Barta bounds for the 6hφ level of CaH²⁰⁺ at R = 2

An electron in ℝ³ has H = −½Δ − 20/r_A − 1/r_B in atomic units, with A and B fixed 2 apart. With ξ = (r_A+r_B)/2 and η = (r_B−r_A)/2, 6hφ is ρ³e^(3iφ)f(ξ)g(η), in cylindrical ρ and φ, where f has no node and g has 2 nodes. We enclose its energy E without any integral.

Bounds are rounded outwards (lower ones down, upper ones up). Gaps come from the printed bounds.

For E = −(1/2)p², 2r_Ar_B(H−E) acts on fg as the sum of
X = −(ξ²−1)∂² − 8ξ∂ + p²(ξ²−1) − 42ξ and Y = −(1−η²)∂² + 8η∂ + p²(1−η²) − 38η.
X's lowest eigenvalue α and Y's third β grow with p and cancel at 6hφ, so α + β ≥ 0 at some p proves E ≥ −(1/2)p². Barta's inequality, applied between the nodes, keeps them within the ranges of Xf/f and Yg/g for trial functions with the right numbers of nodes. These ratios have poles unless Xf and Yg vanish at the nodes.

From below, take p = 3.48, t = (ξ−1)/(ξ+1) in [0,1), and f = (ξ+1)^(2.035) e^(−3.48ξ)h(t). Then Xf/f has the term (6.96×6.035 − 42)ξ ≥ 0.0036, and the rest is −22.3036 − 10.2462t − [t(1−t)²h″ + (4 − 11.85t − 6.07t²)h′]/h. Put h = exp(∫v dt) with v = 0.662. That makes the rest
−24.9516 − 2.8398t + 4.8948t² − 0.4382t³,
whose turning and end values are −24.9516 at t = 0, −25.3749 at 0.30 and −23.3348 at 1. Adding the ξ term's 0.0036, α ≥ −25.372.
Put g = (η−0.243)(η−0.699)exp(∫v dη) with v = ℓ + (η−0.243)(η−0.699)(−0.044 + 0.025η), where ℓ ≈ 3.2002 + 0.1061η has the least degree that makes Yg vanish at 0.243 and 0.699. Then Yg/g = 12.1104 − 38η − 12.1104η² − (1−η²)(10.3453 + 0.8343η − 0.3333η² + 0.1391η³ + 0.0122η⁴ − 0.0034η⁵ + 0.0006η⁶) + 8η(3.1927 + 0.1518η − 0.0676η² + 0.025η³) − (−23.6380 − 13.2238η − 0.4074η² + 0.2231η³ − 0.1η⁴), the last bracket coming from differentiating the factor (η−0.243)(η−0.699). That is
25.4031 − 0.0688η + 0.1901η² − 0.0683η³ − 0.0454η⁴ + 0.1425η⁵ + 0.0115η⁶ − 0.0034η⁷ + 0.0006η⁸,
whose turning and end values are 25.5579 at η = −1, 25.5632 at −0.92, 25.3964 at 0.20 and 25.5620 at 1. So β ≥ 25.396, α + β ≥ 0.024, and E ≥ −(1/2)(3.48)² ≥ −6.056. Here and below, coefficients are shown rounded, but each step and value uses the exact ones.

From above, take p = 3.44, and f = (ξ+1)^(2.104) e^(−3.44ξ)h(t). Then Xf/f has the term (6.88×6.104 − 42)ξ ≤ −0.00448, and the rest is −22.892 − 10.739t − [t(1−t)²h″ + (4 − 11.552t − 6.208t²)h′]/h. Put h = exp(∫v dt) with v = 0.605. That makes the rest
−25.312 − 4.116t + 4.488t² − 0.366t³,
whose turning and end values are −25.312 at t = 0, −26.294 at 0.49 and −25.306 at 1. Adding the ξ term's −0.00448, α ≤ −25.31.
Put g = (η−0.242)(η−0.698)exp(∫v dη) with v = ℓ + (η−0.242)(η−0.698)(−0.037 + 0.013η), where ℓ ≈ 3.205 + 0.067η has the least degree that makes Yg vanish at 0.242 and 0.698. Then Yg/g = 11.834 − 38η − 11.834η² − (1−η²)(10.336 + 0.566η − 0.265η² + 0.073η³ + 0.005η⁴ − 0.001η⁵ + 0.0002η⁶) + 8η(3.199 + 0.104η − 0.049η² + 0.013η³) − (−23.761 − 13.118η − 0.285η² + 0.172η³ − 0.052η⁴)
= 25.259 + 0.143η − 0.117η² − 0.073η³ − 0.114η⁴ + 0.074η⁵ + 0.005η⁶ − 0.001η⁷ + 0.0002η⁸,
whose turning and end values are 24.891 at η = −1, 25.291 at 0.39 and 25.175 at 1. So β ≤ 25.30, α + β ≤ −0.01, and E ≤ −(1/2)(3.44)² ≤ −5.91.

At p = 3.48, α's floor −25.372 becomes −32.55 without the coefficient 0.662. At p = 3.48, β's floor 25.396 becomes 19.92 with the node 0.243 at 0.193, 1.27 with the node 0.243 at 0.293, −13.66 with the node 0.699 at 0.649, 12.78 with the node 0.699 at 0.749, 24.81 without the coefficient −0.044 and 25.13 without the coefficient 0.025. Without (ξ+1)^(2.035), Xf/f would fall like −14.16ξ and give no bound.

Tuning p, the nodes and the polynomials in the two exponents, of the listed degrees in t and η, gives these bounds on E. It starts from a fit to the finite-difference results below. The slack is how far the floors lie under α and β at the true p.
degrees | lower | upper | gap/(−E) | slack under α, β | time
0, 2 | −6.96 | −5.52 | 24% | 7, 0.3 | 90 ms
0, 3 | −6.90 | −5.52 | 23% | 7, 0.05 | 0.1 s
1, 4 | −6.05 | −5.92 | 2.2% | 0.04, 0.004 | 0.1 s
1, 5 | −6.05 | −5.92 | 2.2% | 0.04, 0.0007 | 0.1 s
2, 6 | −6.0410 | −6.0387 | 0.038% | 0.01, 7×10⁻⁵ | 0.1 s
3, 8 | −6.03966 | −6.03941 | 0.0041% | 0.0001, <10⁻⁶ | 0.2 s
4, 10 | −6.0396410 | −6.0396317 | 0.00015% | 4×10⁻⁵, <10⁻⁶ | 0.4 s

Finite differences, uncertified, give E ≈ −6.03964 and α = −β ≈ −25.42, with g vanishing at η ≈ 0.243 and 0.699.